Diamagnetism and the Landau bound combined

(a) A particle in the plane has H = Π² + V, where Π = p − A and ħ = 2m = 1. The field curl A is B = 3r/2, and V = r² − 3r. Enclose its lowest energy E₀ over all angular momenta.
(b) As in (a), with B = 9r/2.
(c) As in (a), with B = 6r.

Bounds are rounded outwards (lower ones down, upper ones up). Gaps and percentages come from the rounded numbers as printed.

(a) As [Π₁, Π₂] = iB, Π² − B is a square. By the diamagnetic inequality also Π² ≥ div W − W² for any radial field W, with div W = W′ + W/r. Mixing them in shares θ and 1 − θ gives H ≥ U = V + θB + (1 − θ)(div W − W²).

θ = 1 has U = r² − 3r/2, and
  U + 9/16 = r² − 3r/2 + 9/16 = (r − 3/4)² ≥ 0
so E₀ ≥ −9/16 > −0.57.

θ = 0 with W = r/2 has
  U = r² − 3r + (1 − r²/4) = 3r²/4 − 3r + 1
  U + 2 = 3r²/4 − 3r + 3 = (3/4)(r − 2)² ≥ 0
so E₀ ≥ −2.

θ = 9/10 with W = r has
  U = r² − 3r + (9/10)(3r/2) + (1/10)(2 − r²) = 9r²/10 − 33r/20 + 1/5
  U + 14/25 = 9r²/10 − 33r/20 + 19/25 = (9/10)(r − 11/12)² + 3/800 ≥ 0
so E₀ ≥ −14/25 = −0.56.

Upper bound. Take A azimuthal, of size r²/2. Radial states see the potential r⁴/4 + r² − 3r. The state ψ = e^(−a²r²/2) has ⟨rⁿ⁺²⟩/⟨rⁿ⟩ = (n + 2)/(2a²) and ⟨r⟩ = √π/(2a), and kinetic energy a². So ⟨H⟩ = a² + 1/(2a⁴) + 1/a² − 3√π/(2a), which has a minimum near a = 0.954, and a = 1 gives E₀ ≤ 1 + 1/2 + 1 − 3√π/2 = 5/2 − 3√π/2 < −0.15.

So −0.56 ≤ E₀ ≤ −0.15, a gap of 27% of ⟨Π²⟩ (1.52). Numerically (uncertified) E₀ ≈ −0.265. On the same scale the lower bounds −0.57, −2.00 and −0.56 miss it by 20%, 114% and 19%, and the upper by 7.6%.

(b) θ = 1 has U = r² + 3r/2, and so E₀ ≥ 0.

θ = 0 with W = r/2 has
  U = r² − 3r + (1 − r²/4) = 3r²/4 − 3r + 1
  U + 2 = 3r²/4 − 3r + 3 = (3/4)(r − 2)² ≥ 0
so E₀ ≥ −2.

θ = 3/4 with W = 2r + 1/4 has
  U = r² − 3r + (3/4)(9r/2) + (1/4)(−4r² − r + 63/16 + 1/(4r)) = r/8 + 63/64 + 1/(16r)
  r(U − 9/8) = r²/8 − 9r/64 + 1/16 = (1/8)(r − 9/16)² + 47/2048 ≥ 0
so E₀ ≥ 9/8 > 1.12.

Upper bound. Take A azimuthal, of size 3r²/2. Radial states see the potential 9r⁴/4 + r² − 3r. The state ψ = e^(−a²r²/2) has ⟨rⁿ⁺²⟩/⟨rⁿ⟩ = (n + 2)/(2a²) and ⟨r⟩ = √π/(2a), and kinetic energy a². So ⟨H⟩ = a² + 9/(2a⁴) + 1/a² − 3√π/(2a), which has a minimum near a = 1.39, and a = 4/3 gives E₀ ≤ 16/9 + 729/512 + 9/16 − 9√π/8 < 1.78.

So 1.12 ≤ E₀ ≤ 1.78, a gap of 21% of ⟨Π²⟩ (3.10). Numerically (uncertified) E₀ ≈ 1.648. On the same scale the lower bounds 0.00, −2.00 and 1.12 miss it by 53%, 118% and 17%, and the upper by 4.3%.

(c) θ = 1 has U = r² + 3r, and so E₀ ≥ 0.

θ = 0 with W = 0 has
  U = r² − 3r
  U + 9/4 = r² − 3r + 9/4 = (r − 3/2)² ≥ 0
so E₀ ≥ −9/4 = −2.25.

θ = 3/4 with W = 2r + 1/2 has
  U = r² − 3r + (3/4)·6r + (1/4)(−4r² − 2r + 15/4 + 1/(2r)) = r + 15/16 + 1/(8r)
  r(U − 13/8) = r² − 11r/16 + 1/8 = (r − 11/32)² + 7/1024 ≥ 0
so E₀ ≥ 13/8 > 1.62.

Upper bound. Take A azimuthal, of size 2r². Radial states see the potential 4r⁴ + r² − 3r. The state ψ = e^(−a²r²/2) has ⟨rⁿ⁺²⟩/⟨rⁿ⟩ = (n + 2)/(2a²) and ⟨r⟩ = √π/(2a), and kinetic energy a². So ⟨H⟩ = a² + 8/a⁴ + 1/a² − 3√π/(2a), which has a minimum near a = 1.54, and a = 3/2 gives E₀ ≤ 9/4 + 128/81 + 4/9 − √π = 1385/324 − √π < 2.51.

So 1.62 ≤ E₀ ≤ 2.51, a gap of 24% of ⟨Π²⟩ (3.74). Numerically (uncertified) E₀ ≈ 2.389. On the same scale the lower bounds 0.00, −2.25 and 1.62 miss it by 64%, 124% and 21%, and the upper by 3.2%.